Charge transfer with three strictly correlated electrons on 8 sites of a square lattice

A finite lattice model has three electrons, at most one per site. The sites are A (2,0), B (0,1), C (1,1), D (2,1), E (3,1), F (0,2), G (2,2), H (3,2):

      A
  B C D E
  F   G H

The gate-screened pair energy 100(1/r − 1/√(r² + 36)) is rounded to w = 84, 54, 34, 29, 20, 18, 17 at squared distances r² = 1, 2, 4, 5, 8, 9, 10. For 0 ≤ x ≤ 0.85 the mean occupations are ρ = A 0.15 + x, B 0.2, C 0.3, D 0.45, E 0.3, F 0.2, G 1 − x, H 0.4. A plan is a mixture of configurations (lists of occupied sites) with these means, and V(x) is the least mean repulsion of any plan.

The pair energies are
   B  C  D  E  F  G  H
A 29 54 84 54 20 34 29
B    84 34 18 84 29 17
C       84 34 54 54 29
D          84 29 84 54
E             17 54 84
F                34 18
G                   84

Lower bounds. For a potential u on the sites, let c be the least of repulsion minus summed u over the 56 configurations. Averaging over a plan gives V(x) ≥ c + Σ u_i ρ_i(x), a line of slope u_A − u_G. Each u below is optimal at the stated x, and a configuration that attains c is in brackets.
1. At x = 0, u = (21, 0, 41, 96, 50, 0, 121, 75) has c = 147 − 217 = −70 (AGH) and Σuρ = 224.65 − 100x, so V ≥ 154.65 − 100x.
2. At x = 0.85, u = (76, 14, 55, 110, 64, 0, 55, 34) has c = 147 − 200 = −53 (ABD) and Σuρ = 168 + 21x, so V ≥ 115 + 21x.
3. Lines 1 and 2 cross at x ≈ 0.33, where u = (59, 4, 59, 119, 59, 0, 106, 64) has c = 142 − 224 = −82 (ACG) and Σuρ = 230.2 − 47x, so V ≥ 148.2 − 47x.
4. Lines 1 and 3 cross at x ≈ 0.12, where u = (55, 0, 66, 130, 59, 0, 121, 75) has c = 202 − 306 = −104 (ADG) and Σuρ = 255.25 − 66x, so V ≥ 151.25 − 66x.
5. Lines 2 and 3 cross at x ≈ 0.49, where u = (66, 4, 63, 118, 63, 0, 64, 34) has c = 142 − 193 = −51 (ACG) and Σuρ = 179.2 + 2x, so V ≥ 128.2 + 2x.
6. Lines 3 and 4 cross at x ≈ 0.16, where u = (55, 0, 55, 115, 55, 0, 106, 60) has c = 142 − 216 = −74 (ACG) and Σuρ = 223 − 51x, so V ≥ 149 − 51x.
7. Lines 3 and 5 cross at x ≈ 0.41, where u = (66, 4, 66, 126, 66, 0, 72, 37) has c = 142 − 204 = −62 (ACG) and Σuρ = 193.8 − 6x, so V ≥ 131.8 − 6x.
8. Lines 2 and 5 cross at x ≈ 0.69, where u = (76, 14, 64, 119, 64, 0, 64, 34) has c = 147 − 209 = −62 (ABD) and Σuρ = 183.75 + 12x, so V ≥ 121.75 + 12x.
9. Lines 5 and 8 cross at x ≈ 0.65, where u = (67, 5, 64, 119, 64, 0, 64, 34) has c = 142 − 195 = −53 (ACE) and Σuρ = 180.6 + 3x, so V ≥ 127.6 + 3x.

Upper bounds. At both ends, and wherever the highest line changes, a plan attains it:
x = 0: 0.2 CEG + 0.2 DFG + 0.15 AGH + 0.15 DGH + 0.1 BDG + 0.1 BEG + 0.1 CGH costs 0.2·142 + 0.2·147 + 0.15·147 + 0.15·222 + 0.1·147 + 0.1·101 + 0.1·167 = 154.65.
Lines 1 and 4, x = 3.4/34 = 0.1: 0.3 CEG + 0.25 AGH + 0.2 BDG + 0.1 DFG + 0.1 DFH + 0.05 DGH costs 0.3·142 + 0.25·147 + 0.2·147 + 0.1·147 + 0.1·101 + 0.05·222 = 144.65.
Lines 4 and 6, x = 2.25/15 = 0.15: 0.3 CEG + 0.25 AGH + 0.2 BDG + 0.15 DFH + 0.05 ADG + 0.05 DFG costs 0.3·142 + 0.25·147 + 0.2·147 + 0.15·101 + 0.05·202 + 0.05·147 = 141.35.
Lines 6 and 3, x = 0.8/4 = 0.2: 0.25 CEG + 0.2 AGH + 0.2 BDG + 0.2 DFH + 0.05 ACG + 0.05 ADG + 0.05 AEG costs 0.25·142 + 0.2·147 + 0.2·147 + 0.2·101 + 0.05·142 + 0.05·202 + 0.05·142 = 138.8.
Lines 3 and 7, x = 16.4/41 = 0.4: 0.25 ACG + 0.25 AEG + 0.2 BDH + 0.2 DFH + 0.05 ADG + 0.05 CEG costs 0.25·142 + 0.25·142 + 0.2·105 + 0.2·101 + 0.05·202 + 0.05·142 = 129.4.
Lines 7 and 5, x = 3.6/8 = 0.45: 0.3 ACG + 0.25 AEG + 0.2 BDH + 0.15 DFH + 0.05 ADH + 0.05 DEF costs 0.3·142 + 0.25·142 + 0.2·105 + 0.15·101 + 0.05·167 + 0.05·130 = 129.1.
Lines 5 and 9, x = 0.6: 0.25 AEG + 0.2 BDH + 0.15 ACG + 0.15 ACH + 0.15 ADF + 0.05 ADH + 0.05 DEF costs 0.25·142 + 0.2·105 + 0.15·142 + 0.15·112 + 0.15·133 + 0.05·167 + 0.05·130 = 129.4.
Lines 9 and 8, x = 5.85/9 = 0.65: 0.25 AEG + 0.2 ADF + 0.2 BDH + 0.15 ACH + 0.1 ACG + 0.05 ACE + 0.05 ADH costs 0.25·142 + 0.2·133 + 0.2·105 + 0.15·112 + 0.1·142 + 0.05·142 + 0.05·167 = 129.55.
Lines 8 and 2, x = 6.75/9 = 0.75: 0.25 ACH + 0.25 AEG + 0.2 ADF + 0.1 ABD + 0.1 BDH + 0.05 ACE + 0.05 ADH costs 0.25·112 + 0.25·142 + 0.2·133 + 0.1·147 + 0.1·105 + 0.05·142 + 0.05·167 = 130.75.
x = 0.85: 0.25 ACH + 0.2 ADF + 0.15 ADH + 0.15 AEG + 0.1 ABD + 0.1 ABE + 0.05 ACE costs 0.25·112 + 0.2·133 + 0.15·167 + 0.15·142 + 0.1·147 + 0.1·101 + 0.05·142 = 132.85.
Mixing neighbouring plans attains it in between, so V is exact throughout. Its greatest sag below its end-to-end chord is 14.99, and relative to that the largest gap was 73% with 2 lines, 26% with 3 or 4, 3.3% with 5 to 7 and 0.30% with 8.

At a kink two potentials are optimal, so their difference stops a combination of counts n from fluctuating:
x | slope | in every optimal plan
0.1 | −100 → −66 | 34n(AD) + 25n(C) + 9n(E) = 34, and also n(ACD) = 1
0.15 | −66 → −51 | 15n(ABF) + 11n(E) + 4n(C) = 15, and also n(ABCF) = 1
0.2 | −51 → −47 | n(FG) = 1
0.4 | −47 → −6 | 41n(G) + 34n(H) + 7n(BF) = 41, and also n(GH) = 1
0.45 | −6 → 2 | 3n(ABF) − 5n(DG) = −2
0.6 | 2 → 3 | n(FGH) = 1
0.65 | 3 → 12 | n(AB) = 1
0.75 | 12 → 21 | n(CDG) = 1
For any bias b between −47 and −6, V(x) − bx is least at x = 0.4.